Three proposed lower bounds for masses 1, 1 and 4 and charges −1, −1/2 and 5/4

In the 3D continuum (ħ = 1), three particles with masses 1, 1 and 4 and charges −1, −1/2 and 5/4 have
H = p₁²/2 + p₂²/2 + p₃²/8 + 1/(2r₁₂) − 5/(4r₁₃) − 5/(8r₂₃).
E is the bottom of the spectrum at zero total momentum, with no exchange symmetry imposed.
Test these claims.
(a) With reduced masses the bare state is exp(−r₁₃ − r₂₃/2), where ⟨r₁₂⟩ = 185/54. Bazley's projection gives E ≥ −25/32 + min((1/2)/(185/54), 15/128).
(b) Particle 1 has at least −5/8, and screens particle 2's attraction from 5/8 to 1/8, so E ≥ −5/8 − 0.8·(1/8)²/2.
(c) With reduced masses 0.8 and 0.8, the cross term p₁·p₂ vanishes for s orbitals and the repulsion is positive, so E ≥ −5/8 − 5/32.

Final and intermediate bounds are rounded outwards (lower ones down, upper ones up) unless marked otherwise, with their coefficients rounded in the safe direction and the masses around a fixed centre up. The gap comes from the printed bounds.

1. A trial state. Any state's mean energy bounds E from above. Put r₁₂ = x + y, r₁₃ = x + z, r₂₃ = y + z, with volume r₁₂r₁₃r₂₃ dx dy dz. For the weight exp(−αx − βy − γz), let Π = αβγ. In units of 1/Π³, the overlap (the integral of 1) is 2(α + β + γ)(αβ + αγ + βγ) − 4Π, and the integral of 1/r₁₂ is 2α²β² + (α + β + γ)Π. By parts, ψ = e^(−F) has ⟨p²⟩ = ⟨∇²F⟩/2. Take ψ = exp(−3r₁₃ − r₂₃/2).
ψ² has (α, β, γ) = (6, 1, 7), Π = 42 and overlap 2·14·55 − 4·42 = 1372. 1/r₁₂ gives 2·6² + 588 = 660, 1/r₁₃ gives 2·42² + 588 = 4116 and 1/r₂₃ gives 2·7² + 588 = 686.
Then p₁² gives 3·4116 = 12348, p₂² gives (1/2)·686 = 343 and p₃² gives 3·4116 + (1/2)·686 = 12691. The kinetic energy is (1/2)·12348 + (1/2)·343 + (1/8)·12691 = 63455/8 and the net attraction is −(1/2)·660 + (5/4)·4116 + (5/8)·686 = 20975/4.
Multiplying the exponents by λ gives ⟨H⟩ ≤ 5.7813λ² − 3.8219λ. At λ ≈ 0.3305, E ≤ −3.8219²/(4·5.7813) ≤ −0.6316.

2. A bound that holds. Since p₃² = (p₁ + p₂)² = 0.57p₁² − 57p₂²/43 + (100/43)(0.43p₁ + p₂)², the kinetic energy is at least that of masses 0.876 and 1.50 around a fixed centre. Without 1/(2r₁₂) the ground state is exp(−1.095r₁₃ − 15r₂₃/16), at −0.684375 − 75/256 = −0.97734375, and the next level is 225/1024 higher. The bare ground state has ⟨r₁₂⟩ = 3/2.19 + 3/(15/8) − (3·1.095² + 7·1.095·(15/16) + 3·(15/16)²)/(2·2.0325³) ≤ 2.171, so by Cauchy–Schwarz 1/(2r₁₂) is at least (1/2)/2.171 times its projector. That lifts this one state and leaves the next level where it is.
E ≥ −0.97734375 + min((1/2)/2.171, 225/1024) = −3879/5120 ≥ −0.7577.

3. The claims.
(a) comes to about −0.6641, which the bounds here don't decide. The argument fails. That state isn't an eigenfunction without repulsion. The term (1/4)p₁·p₂ takes both signs, and a correlated state can make it negative.
(b) comes to −0.6313 (rounded down), and is false: the trial state lies at least 0.0003 below it. By Newton's theorem 1/(2r₂₃) is the most that a spherical cloud can repel, so this is an upper bound.
(c) comes to −0.7812 (rounded up). That's true, as E ≥ −0.7577, but the argument fails. The term (1/4)p₁·p₂ takes both signs, and a correlated state can make it negative.

Result: −0.7577 ≤ E ≤ −0.6316. The gap is 20.0% of the trial state's total binding, 0.6316.